Two bosons in a row of four wells, in one dimension

Two bosons (ħ = m = 1) move in the continuum on the whole line, in the potential v(x) = −4/cosh²(x + 3.75) − 4/cosh²(x + 1.25) − 4.5/cosh²(x − 1.25) − 5/cosh²(x − 3.75). They have the Rydberg-dressed repulsion w(r) = 2/[1 + r⁶]. E is the lowest level, and E′ the second level.

Bounds, including those on v and orbital energies, are rounded outwards (lower ones down, upper ones up). Gaps come from the printed numbers.

Cutting the line at ±8 with Neumann conditions can only lower E, and v ≥ −0.005 outside. With one or two particles out there, their repulsion dropped and the rest bounded as below, the energy is at least −3.888 − 0.005 = −3.893 or −2 × 0.005 = −0.010. So a lower bound for |x| < 8 holds on the whole line, up to −3.893.

Inside the cuts, orbitals 1 to 5 have energies of at least −3.888, −3.596, −3.223, −2.952, −2.105. Dropping w gives E ≥ −2 × 3.888 = −7.776.

A preliminary trial state gives E ≤ −7.42. Bazley's inequality w ≥ P[P(w + c)⁻¹P]⁻¹P − c holds for any projection P and shift c > 0. If P keeps the orbital products with energy under the cutoff −7.42 + c, all others stay at or above −7.42, and a finite matrix gives the bound. For the orbitals (1,1) alone, ⟨w⟩ ≈ 1.304 would become 1/1.125 − 0.3 ≈ 0.589 at c = 0.3. The cutoff −7.12 keeps (1,1), (1,2) and (2,2), where 1/(w + 0.3) ≈ [[1.125, −0.766, −0.497], [−0.766, 1.971, 0.734], [−0.497, 0.734, 1.428]]. From unrounded entries and orbital energies, H becomes [[−6.806, 0.406, 0.233], [0.406, −7.025, −0.248], [0.233, −0.248, −6.582]], which gives −7.466. The best trial state's main configurations in the first eight orbitals have these uncertified weights.
orbitals | energy | in that matrix's lowest state | in the best trial state
(1,2) | −3.888 − 3.596 = −7.484 | 0.5380 | 0.5333
(1,1) | −2 × 3.888 = −7.776 | 0.3338 | 0.3073
(2,2) | −2 × 3.596 = −7.192 | 0.1282 | 0.1394
(1,5) | −3.888 − 2.105 = −5.993 | left out | 0.0070
(1,3) | −3.888 − 3.223 = −7.111 | left out | 0.0067
(2,3) | −3.596 − 3.223 = −6.819 | left out | 0.0026
(1,4) | −3.888 − 2.952 = −6.840 | left out | 0.0008
all others | – | under 0.0005 | 0.0029

Rayleigh–Ritz with walls at ±8 gives upper bounds, and gaps are relative to w's effect, 0.346.
c | cutoff | Neumann states | lower | upper | gap | time
0.3 | −7.12 | 3 | −7.466 | −7.391 | 22% | 30 ms
1 | −6.42 | 8 | −7.443 | −7.401 | 12% | 30 ms
3 | −4.42 | 21 | −7.4309 | −7.4258 | 1.5% | 40 ms
5 | −2.42 | 51 | −7.43004 | −7.42904 | 0.29% | 40 ms
10 | 2.58 | 156 | −7.42965 | −7.42924 | 0.12% | 70 ms
30 | 22.58 | 580 | −7.4295245 | −7.4295178 | 0.0019% | 0.42 s
So −7.4295245 ≤ E ≤ −7.4295178. Removing one particle leaves one particle in [−3.88710, −3.88709], costing 3.5424178 to 3.5424345.

The same method encloses the other states.
state | bound without w (inside the cuts) | main orbitals and weight | lower | upper | minus E
second level | −7.484 | (1,3), 96% | −7.1015468 | −7.1015442 | [0.3279710, 0.3279803]
third level | −7.192 | (1,4), 98% | −6.8363891 | −6.8363870 | [0.5931287, 0.5931375]

Other repulsions give:
w | E | E′ − E
0.2/[1 + r⁶] | [−7.65927, −7.65925] | [0.25824, 0.25828]
0.5/[1 + r⁶] | [−7.55605, −7.55604] | [0.31584, 0.31587]
1/[1 + r⁶] | [−7.48655, −7.48653] | [0.37189, 0.37192]
3/[1 + r⁶] | [−7.39680, −7.39678] | [0.30132, 0.30135]